The lowest band of a two-dimensional electron in a stepped magnetic field

H = −∂²/∂x² + (−i∂/∂y − A(x))² acts in the continuum plane. The field B = A′ is 2 for x < 0, 1 for 0 < x < 2, 0.5 for 2 < x < 2.5 and 1 for x > 2.5, and A(0) = 0. Enclose E, the bottom of the spectrum.

Bounds are rounded outwards (lower ones down, upper ones up), and the least values of G and the parabolas' minima are rounded down. Gaps come from the printed numbers.

Here A = 2x, x, ½x + 1 and x − 0.25 in turn. For ψ = e^(iky)f(x), the potential for f is (A − k)², with lowest level E(k). The commutator of the two velocities gives H ≥ B ≥ 0.5. Keeping some kinetic energy, H ≥ −0.19∂²/∂x² + 0.9B, a potential with steps 1.8, 0.9, 0.45 and 0.9 whose spectrum starts above 0.851.

From above, take f = 4x − x² on 0 < x < 4, and 0 elsewhere.
x | ∫f² | ∫f′² | ∫Af² | ∫A²f²
0 to 2 | 256/15 | 32/3 | 352/15 | 3712/105
2 to 2.5 | 3683/480 | 1/6 | 62533/3840 | ≈34.6013
2.5 to 4 | 1503/160 | 21/2 | 8073/320 | ≈68.6647
The best k is ⟨A⟩ ≈ 1.903694, with energy 0.62500 + 4.06109 − 3.62405, so E ≤ 1.063.

At k = 2.1, for any continuous F, expanding ∫(f′ + Ff)² ≥ 0 bounds E(k) by the least of G = F′ − F² + (A − 2.1)².
x | F | G | least
below 0 | −2.3 + 1.8x | 0.92 − 0.12x + 0.76x² | 0.920
0 to 0.25 | −2.3 + 1.72x | 0.84 + 3.712x − 1.9584x² | 0.840
0.25 to 0.5 | −2.11 + 0.96x | 0.9179 − 0.1488x + 0.0784x² | 0.863
0.5 to 0.75 | −2.11 + 0.96x | 0.9179 − 0.1488x + 0.0784x² | 0.850
0.75 to 1 | −2.11 + 0.96x | 0.9179 − 0.1488x + 0.0784x² | 0.847
1 to 1.25 | −2.11 + 0.96x | 0.9179 − 0.1488x + 0.0784x² | 0.847
1.25 to 1.5 | −2.11 + 0.96x | 0.9179 − 0.1488x + 0.0784x² | 0.854
1.5 to 1.75 | −2.11 + 0.96x | 0.9179 − 0.1488x + 0.0784x² | 0.871
1.75 to 2 | −2.04 + 0.92x | 1.1684 − 0.4464x + 0.1536x² | 0.857
2 to 2.25 | −1.96 + 0.88x | −1.7516 + 2.3496x − 0.5244x² | 0.850
2.25 to 2.5 | −1.96 + 0.88x | −1.7516 + 2.3496x − 0.5244x² | 0.844
2.5 to 2.75 | −2.06 + 0.92x | 2.1989 − 0.9096x + 0.1536x² | 0.859
2.75 to 3 | −2.06 + 0.92x | 2.1989 − 0.9096x + 0.1536x² | 0.852
3 to 3.25 | −2.06 + 0.92x | 2.1989 − 0.9096x + 0.1536x² | 0.852
3.25 to 3.5 | −2.06 + 0.92x | 2.1989 − 0.9096x + 0.1536x² | 0.865
above 3.5 | −1.99 + 0.9x | 2.4624 − 1.118x + 0.19x² | 0.876
So E(2.1) ≥ 0.840, against an uncertified estimate of 0.873. That is weaker than the commutator bound.

Outside −4 ≤ k ≤ 6.25, |A − k| ≥ 4 for 0 ≤ x ≤ 2.5. Any zero of A − k then has 2.5 magnetic lengths of uniform field on each side. Cut out with Neumann ends, that oscillator starts above 0.98|B|, and the potential is higher everywhere else, so E(k) ≥ 0.98. In between, E(k) − k² is a minimum of functions linear in k, so it's concave and lies above its chords. Fine step potentials bound E(k) at each node:
k | E(k) ≥ | parabola below E back to the last node (rounded) | its minimum
−4 | 1.999 | – | –
−2.5 | 1.992 | k² + 6.495333k + 11.980333 | 1.432 at −3.25
−1 | 1.790 | k² + 3.3653k + 4.1553 | 1.323 at −1.68
0.2 | 1.268 | k² + 0.3650k + 1.1550 | 1.121 at −0.18
1 | 1.019 | k² − 1.5113k + 1.5303 | 0.959 at 0.76
1.5 | 0.925 | k² − 2.6880k + 2.7070 | 0.900 at 1.34
1.8 | 0.888 | k² − 3.4233k + 3.8100 | 0.880 at 1.71
2.1 | 0.872 | k² − 3.9533k + 4.7640 | 0.856 at 1.98
2.5 | 0.889 | k² − 4.5575k + 6.0328 | 0.840 at 2.28
3.2 | 0.961 | k² − 5.59714k + 8.63186 | 0.799 at 2.80
4 | 0.996 | k² − 7.15625k + 13.62100 | 0.818 at 3.58
4.5 | 0.999 | k² − 8.4940k + 18.9720 | 0.934 at 4.25
5.1 | 0.999 | k² − 9.6000k + 23.9490 | 0.909 at 4.80
5.7 | 0.999 | k² − 10.8000k + 30.0690 | 0.909 at 5.40
6.25 | 0.999 | k² − 11.9500k + 36.6240 | 0.923 at 5.98
The weakest stretch, 2.5 to 3.2, gives E ≥ 0.799.

Finite elements at k = 2.139 give E ≤ 0.87268. Adding nodes where the bound is weakest, with each E(k) bounded to five places:
nodes | weakest k | lower | gap/max abs(B) | seconds
2 | 1.17 | −25 | 13 | 0.9
4 | −1.40 | −4.8 | 2.8 | 1
7 | 5.12 | −0.3 | 0.59 | 2
11 | 5.67 | 0.66 | 0.11 | 3
16 | 3.58 | 0.818 | 0.027 | 5
22 | 2.23 | 0.8713 | 6.9e-4 | 6
28 | 2.08 | 0.87256 | 6.0e-5 | 8
With 28 nodes, the parabolas stay above the unrounded upper bound outside [2.05, 2.19], so any minimizing k lies there.

At k = 2.139, ⟨x⟩ ≈ 2.27, ⟨(A − k)²⟩ ≈ 0.405 and E″ ≈ 0.28, and the regions hold 7.4e-4, 0.35880, 0.26498 and 0.37548 of the state (uncertified). The band dips at least 0.127 below the bulk Landau level 1.